Four bosons in a quartic double well, in one dimension

Four bosons (ħ = m = 1) move in the continuum on the whole line, in the potential v(x) = 0.02x⁴ − 0.08x². They have the softened dipolar repulsion w(r) = 1/(r² + 1)^(3/2). E is the lowest level, and E′ the second level.

Bounds, including those on v, orbital energies and Onsager's cost, are rounded outwards (lower ones down, upper ones up); a tiny safety margin can shift even round values. Gaps and the percentage recovered come from the printed numbers.

Cutting the line at ±6 with Neumann conditions can only lower E, and v ≥ 23.039 outside. With one, two, three or four particles out there, their repulsion dropped and the rest bounded as below, the energy is at least 1.121 + 23.039 = 24.160, 0.454 + 2 × 23.039 = 46.532, 0.082 + 3 × 23.039 = 69.199 or 4 × 23.039 = 92.156. So a lower bound for |x| < 6 holds on the whole line, up to 24.160.

Inside the cuts, orbitals 1 to 5 have energies of at least 0.082, 0.417, 0.968, 1.611, 2.334. Dropping w gives E ≥ 4 × 0.082 = 0.328.

Onsager: w is positive definite, so the four particles with countercharges 0.8, 1, 1 and 0.8 at −2, −0.75, 0.75 and 2 have energy ≥ 0, self-terms included. In place of their repulsion, v gains 0.8w(|x + 2|) + w(|x + 0.75|) + w(|x − 0.75|) + 0.8w(|x − 2|), at a cost of ½(4 + 0.8² + 1² + 1² + 0.8²)w(0) + 1.6w(1.25) + w(1.5) + 1.6w(2.75) + 0.64w(4) ≤ 4.274. The new levels inside the cuts give E ≥ 4 × 1.270 − 4.274 = 0.806, recovering 27% of w's effect (about 1.74).

A preliminary trial state gives E ≤ 2.08. Bazley's inequality w ≥ P[P(w + c)⁻¹P]⁻¹P − c holds for any projection P and shift c > 0. If P keeps the orbital products with energy under the cutoff 2.08 + 6c, all others stay at or above 2.08, and a finite matrix gives the bound. Projected singly, the pairs in the orbitals (1,1,1,1), even or odd under exchange, would trade means for harmonic means:
pair | number | ⟨w⟩ | 1/⟨1/(w + 0.2)⟩ − 0.2
(1,1) even | 6 | 0.383 | 0.225
First order is about 0.328 + 6 × 0.383 ≈ 2.626. The cutoff 3.28 keeps 22 states and gives 1.954. The best trial state's main configurations in the first eight orbitals have these uncertified weights.
orbitals | energy | in that matrix's lowest state | in the best trial state
(1,1,1,1) | 4 × 0.082 = 0.328 | 0.6786 | 0.6253
(1,1,1,3) | 3 × 0.082 + 0.968 = 1.214 | 0.1835 | 0.1993
(1,1,2,2) | 2 × 0.082 + 2 × 0.417 = 0.998 | 0.1181 | 0.1400
(2,2,2,2) | 4 × 0.417 = 1.668 | 0.0102 | 0.0130
(1,1,1,5) | 3 × 0.082 + 2.334 = 2.580 | 0.0023 | 0.0039
(1,3,3,3) | 0.082 + 3 × 0.968 = 2.986 | 0.0022 | 0.0039
(1,2,3,4) | 0.082 + 0.417 + 0.968 + 1.611 = 3.078 | 0.0017 | 0.0032
all others | – | 0.0034 | 0.0114

Rayleigh–Ritz with walls at ±6 gives upper bounds, and gaps are relative to w's effect, 1.74.
c | cutoff | Neumann states | lower | upper | gap | time
0.2 | 3.28 | 22 | 1.95 | 2.10 | 8.6% | 30 ms
0.5 | 5.08 | 56 | 2.043 | 2.073 | 1.7% | 30 ms
1 | 8.08 | 165 | 2.0619 | 2.0690 | 0.41% | 50 ms
2 | 14.08 | 631 | 2.06733 | 2.06789 | 0.032% | 0.17 s
3 | 20.08 | 1563 | 2.06770 | 2.06783 | 0.0075% | 1.2 s
At the fixed cutoff 14.08, c = 0.1 gives 2.06452, c = 1 gives 2.06692, c = 2 gives 2.06733 and c = 2.2 gives only the omitted states' 14.08 − 6 × 2.2 = 0.88. Altogether 2.06770 ≤ E ≤ 2.06783.

The same method encloses the other states.
state | bound without w (inside the cuts) | main orbitals and weight | lower | upper | minus E
second level | 0.663 | (1,1,1,2), 56% | 2.58890 | 2.58967 | [0.52107, 0.52197]
third level | 0.998 | (2,2,2,2), 29% | 2.97674 | 2.97759 | [0.90891, 0.90989]

Other repulsions give:
w | E | E′ − E
0.1/(r² + 1)^(3/2) | [0.55224, 0.55227] | [0.36077, 0.36085]
0.25/(r² + 1)^(3/2) | [0.85708, 0.85722] | [0.39683, 0.39712]
0.5/(r² + 1)^(3/2) | [1.30744, 1.30779] | [0.44735, 0.44808]
1.5/(r² + 1)^(3/2) | [2.7121, 2.7144] | [0.5726, 0.5775]